Bounds along a uniform stretch of BHe₂⁷⁺ (equilateral triangle)

Two electrons move in the continuum around fixed nuclei: B, He(1) and He(2) form an equilateral triangle of side R. In atomic units Ĥ = h₁ + h₂ + 1/r₁₂ + 24/R, with h = −∇²/2 − 5/r_B − 2/r_He(1) − 2/r_He(2), and the last term of Ĥ is the Coulomb energy among the centres. A third electron is also added, with its own h and repulsions. The point group is C2v, with B at (0, 0, 0.38)R, He(1) at (0, 0.50, −0.48)R and He(2) at (0, −0.50, −0.48)R. Enclose the lowest singlet, triplet, doublet and quartet at R = 0.5, 0.8 and 1.5, and the two-electron levels between those sizes.

Bounds are rounded outwards (lower ones down, upper ones up), with a²L rounded down and the tangents' coefficients up. Gaps come from the printed numbers.

Certified lower bounds on the lowest few levels of h are:

R | 1a₁ | 2a₁ | 1b₂ | 1b₁
0.5 | −20.868 | −11.075 | −9.354 | −8.295
0.8 | −17.631 | −10.116 | −8.306 | −7.208
1.5 | −15.185 | −7.399 | −6.393 | −5.669

The electrons' repulsion is positive, so filling those levels gives a lower bound, called bare. Bazley's bound restores part of the repulsion, by the Cauchy–Schwarz inequality 1/r₁₂ ≥ (Q r₁₂ Q)⁻¹ on a set Q of orbital pairs. Correlated Gaussians give the upper bound. If that lies below Bazley's bound ρ on the next level of the same symmetry (or a later one, if several are treated together), their residual, weighted by the inverse kinetic energy, gives a third lower bound (Temple and Lehmann). The lowest singlet has no node and so is totally symmetric, while for other spins the lower bounds are taken over every symmetry and Gaussians are tried in the likeliest. The leading configurations' weights are uncertified. These first tables omit the Coulomb energy among the centres, and give in brackets the gap to the upper bound as a share of the trial function's mean electron repulsion W.

R | lowest singlet found | W | bare | Bazley | ρ | best enclosure
0.5 | ¹A₁ (1a₁)² 99% | 2.851 | −41.736 | −38.957 (7.3%) | −29.846 | [−38.7482734, −38.7482534] (0.00070%)
0.8 | ¹A₁ (1a₁)² 98% | 2.730 | −35.262 | −32.612 (9.5%) | −26.186 | [−32.3522870, −32.3522703] (0.00061%)
1.5 | ¹A₁ (1a₁)² 98% | 2.804 | −30.370 | −27.681 (10%) | −21.674 | [−27.3905711, −27.3905494] (0.00077%)

R | lowest triplet found | W | bare | Bazley | ρ | best enclosure
0.5 | ³A₁ 1a₁ 2a₁ over 99% | 1.547 | −31.943 | −30.388 (1.8%) | −26.748 | [−30.359679, −30.359504] (0.011%)
0.8 | ³A₁ 1a₁ 2a₁ over 99% | 1.240 | −27.747 | −26.499 (2.4%) | −22.722 | [−26.469164, −26.469041] (0.0099%)
1.5 | ³A₁ 1a₁ 2a₁ 98% | 0.820 | −22.584 | −21.737 (2.4%) | −19.304 | [−21.717573, −21.717445] (0.016%)

R | lowest doublet found | W | bare | Bazley | ρ | best enclosure
0.5 | ²A₁ | 6.068 | −52.811 | −46.723 (5.1%) | −43.7 | [−46.515, −46.414] (1.7%)
0.8 | ²A₁ | 5.290 | −45.378 | −40.125 (6.4%) | −36.67 | [−39.79772, −39.78820] (0.18%)
1.5 | ²A₁ | 4.362 | −37.769 | −33.416 (7.1%) | −30.92 | [−33.1287, −33.1057] (0.53%)

R | lowest quartet found | W | bare | Bazley | ρ | best enclosure
0.5 | ⁴B₂ | 4.171 | −41.297 | −37.019 (1.8%) | −33.75 | [−37.019, −36.945] (1.8%)
0.8 | ⁴B₂ | 3.423 | −36.053 | −32.555 (2.0%) | −29.709 | [−32.5037, −32.4869] (0.49%)
1.5 | ⁴B₂ | 2.255 | −28.977 | −26.626 (1.9%) | −25.131 | [−26.626, −26.5834] (1.9%)

R | triplet − singlet with Bazley's bounds | with the best
0.5 | [8.3602534, 8.597496] | [8.3885744, 8.3887694]
0.8 | [5.8532703, 6.142959] | [5.8831063, 5.8832460]
1.5 | [5.6535494, 5.963555] | [5.6729764, 5.6731261]

Scaling lengths by R turns R²Ĥ into a kinetic energy plus R times a fixed potential, so for the total energy R²E is concave. At each size a, adding the centres' unrounded energy gives totals L ≤ E ≤ U. Chords of a²L bound R²E from below, and the trial function, of kinetic energy T, gives the tangent a²T + a(U − T)R from above. U is raised by 0.0001, which covers the rounding of T for R ≥ a/2.

a | singlet [L, U] | T | a²L | tangent | halfway to the next size
0.5 | [9.2517, 9.2519] | 22.7380 | 2.3129 | 5.6845 − 6.7430R | E(0.65) ∈ [0.9, 3.1]
0.8 | [−2.3523, −2.3521] | 21.3745 | −1.5055 | 13.6797 − 18.9812R | E(1.15) ∈ [−10.3, −6.1]
1.5 | [−11.3906, −11.3904] | 21.9438 | −25.6289 | 49.3736 − 50.0013R | —

a | triplet [L, U] | T | a²L | tangent | halfway to the next size
0.5 | [17.6403, 17.6406] | 21.9946 | 4.4100 | 5.4987 − 2.1770R | E(0.65) ∈ [7.8, 9.6]
0.8 | [3.5308, 3.5311] | 18.3206 | 2.2597 | 11.7252 − 11.8316R | E(1.15) ∈ [−4.1, −1.4]
1.5 | [−5.7176, −5.7173] | 15.0266 | −12.8646 | 33.8099 − 31.1158R | —